Making a bootstrap see the offset charge of a Cooper-pair box with Josephson energy −0.5 cos φ − cos 2φ

An island has H = 4(n − g)² + V in units of e²/2C, with V = −0.5 cos φ − cos 2φ and offset charge g = 0.2. The phase has period 2π, and n = −i d/dφ counts Cooper pairs, with no cut-off. Bound the ground energy E₀.

Bounds, including those on the charging energy, ε and the shift, are rounded outwards (lower ones down, upper ones up). Gaps and percentages come from the printed numbers.

The charging energy is 4n² − 1.6n + 0.16. With u = exp(iφ), n − g has the same commutators as n, so squares alone can't prove more than the ground energy at g = 0. But charges are integers, which makes P = n(n − 1) nonnegative.

Subtracting
  1.1n(n − 1)
leaves the charging energy 2.9n² − 0.5n + 0.16, which is at least 0.1384 for all real n. Its offset can only raise the energy, so E₀ ≥ 0.1384 + min ε, where ε is the local energy of any exp F under 2.9n² + V. Take
  F = 0.19 cos φ + 0.07 cos 2φ
  ∂F = −0.19 sin φ − 0.14 sin 2φ
  ε = −0.080765 − 0.02614 cos φ − 0.135655 cos 2φ + 0.07714 cos 3φ + 0.02842 cos 4φ
A sum of squares proves ε ≥ −0.24, so E₀ ≥ −0.1016. On the charge states −1, 0, 1, 2,
  H = [5.76, −0.25, −0.5, 0; −0.25, 0.16, −0.25, −0.5; −0.5, −0.25, 2.56, −0.25; 0, −0.5, −0.25, 12.96],
and the vector (0.05, 1, 0.12, 0.04) gives E₀ ≤ 0.097.

Level L imposes ⟨O†O⟩ ≥ 0 on products of up to L of V's exponentials, or up to L − 1 and one charge, and ⟨O†PO⟩ ≥ 0 on products of up to L − 1. The duals are checked exactly. The gap is the distance to the best upper bound, relative to the shift E₀(g) − E₀(0) ≈ 0.152.

L | free moments | lower bound without P | with P | gap | seconds
1 | 8 | −0.15 | −0.06 | 0.94 | 0.02
2 | 20 | −0.06866 | 0.08245 | 0.0037 | 0.03
3 | 32 | −0.0685171 | 0.0830073 | 9.9×10⁻⁶ | 0.07

A trial state with |n| ≤ 30 gives E₀ ≤ 0.0830088. At g = 0, the last bound without P and a similar trial state put E₀(0) in [−0.0685171, −0.0685169], so the shift lies in [0.1515242, 0.1515259]. At level 2 the heaviest term with P is about 1.6 O†PO, with O ≈ 1 + 0.1u − 0.1u⁻¹, rounded to tenths and without any smaller terms.

kept at level 2 (selected cases) | lower bound | part of the full gain
no P | −0.0687 | 0%
only ⟨P⟩ ≥ 0 | 0.0457 | 75.7%
everything | 0.0824 | 100%

The last optimum without P has ⟨n⟩ = g and ⟨n(n − 1)⟩ = −0.14, which no integer charge allows.

As the offset varies:

g | E₀, from level 2 and a trial state
0.1 | [−0.03071, −0.03041]
0.3 | [0.2661, 0.2676]
0.4 | [0.5007, 0.5054]
0.5 | [0.6644, 0.6712]